The low levels of He₂H₂⁵⁺ as a disphenoid

Nuclei 1,2 (charge 1) are at height z = 1.5, 1.5 from the z axis, at azimuths 0° and 180°; nuclei 3,4 (charge 2) are at height z = −1.5, 1.5 from the z axis, at azimuths 90° and 270°. They are held fixed. An electron in ℝ³, at distances r₁, …, r₄ from them, has H = −½Δ − 1/r₁ − 1/r₂ − 2/r₃ − 2/r₄ in atomic units. Which levels lie below −1.71125, and in what order?

Bounds are rounded outwards (lower ones down, upper ones up). Gaps come from the printed bounds.

The point group C₂v makes the sites within {1,2} and {3,4} equivalent. Its 4 symmetry sectors are named here by a function that belongs to each, about the centroid, (s) being the invariant one. The second level of (s) is called 2(s). One s orbital on each of the 4 sites spans 2×(s), (x) and (y), and the 12 p orbitals span 4×(s), 3×(x), 3×(y) and 2×(xy).

The table gives the distances Rᵢⱼ and, from their unrounded values, the potential of the other charges Zⱼ and ⟨H⟩ (rounded up) in each nucleus's own 1s orbital.
site | to 1 | to 2 | to 3 | to 4 | Σ Zⱼ/Rᵢⱼ | 1s energy
1 | 0 | 3 | 3.67 | 3.67 | 1.42 | −1.91
3 | 3.67 | 3.67 | 0 | 3 | 1.21 | −3.21

By Birman–Schwinger, the levels below −(1.85)²/2 are as many as the eigenvalues above 1.85 of Σ ZᵢPᵢₙ/n, where Zᵢ is site i's charge and Pᵢₙ projects on its shell n of Sturmians (hydrogen orbitals with exponent 1.85) in the inner product of −½Δ + 1.71125. Past shell N, replacing 1/n by 0 can only lower that count, and by 1/(N+1) only raise it. The larger count is finite once 6/(N+1) < 1.85, from N = 3 on. Interval arithmetic gives these numbers of levels in each sector, and of states in all:
N | (s) | (x) | (y) | others | states | time
2 | ≥1 | ≥0 | ≥1 | ≥0 | ≥2 | 10 ms
3 | 1–6 | 0–2 | 1–4 | 0–1 | 2–13 | 20 ms
4 | 2–4 | 0–2 | 1–2 | 0 | 3–8 | 20 ms
6 | 2–3 | 1 | 1 | 0 | 4–5 | 60 ms
8 | 2–3 | 1 | 1 | 0 | 4–5 | 0.2 s
12 | 3 | 1 | 1 | 0 | 5 | 1.9 s
So exactly 5 states, not counting spin, lie below −1.71125.

Moving the exponent from 1.85 until a count changes encloses each level E.
level | N=4 (80 ms) | N=8 (0.4 s) | N=13 (4.0 s) | functions | last gap/(−E)
1(s) | [−3.95, −2.62] | [−3.38, −3.13] | [−3.299, −3.228] | 910 | 2%
2(s) | [−2.30, −1.82] | [−2.155, −2.104] | [−2.140, −2.126] | 910 | 0.7%
3(s) | [−2.06, −1.20] | [−1.81, −1.70] | [−1.776, −1.748] | 910 | 2%
1(x) | [−2.08, −1.59] | [−1.885, −1.857] | [−1.8758, −1.8691] | 819 | 0.4%
1(y) | [−3.93, −2.32] | [−3.30, −3.01] | [−3.211, −3.125] | 819 | 3%
Of 7 pairs of levels in different sectors, these columns order 4, 6 and 7. N = 13 proves 1(s) < 1(y) < 2(s) < 1(x) < 3(s).

The first excitation, to 1(y), costs between 0.0170 and 0.174.

With all lengths times 0.5, N = 13 gives 1(s) in [−4.825, −4.809], 1(y) in [−3.886, −3.855], 2(s) in [−3.2415, −3.2342], 1(x) in [−2.7752, −2.7728] and 3(s) in [−2.1346, −2.1309]. So these levels have the same order at both sizes.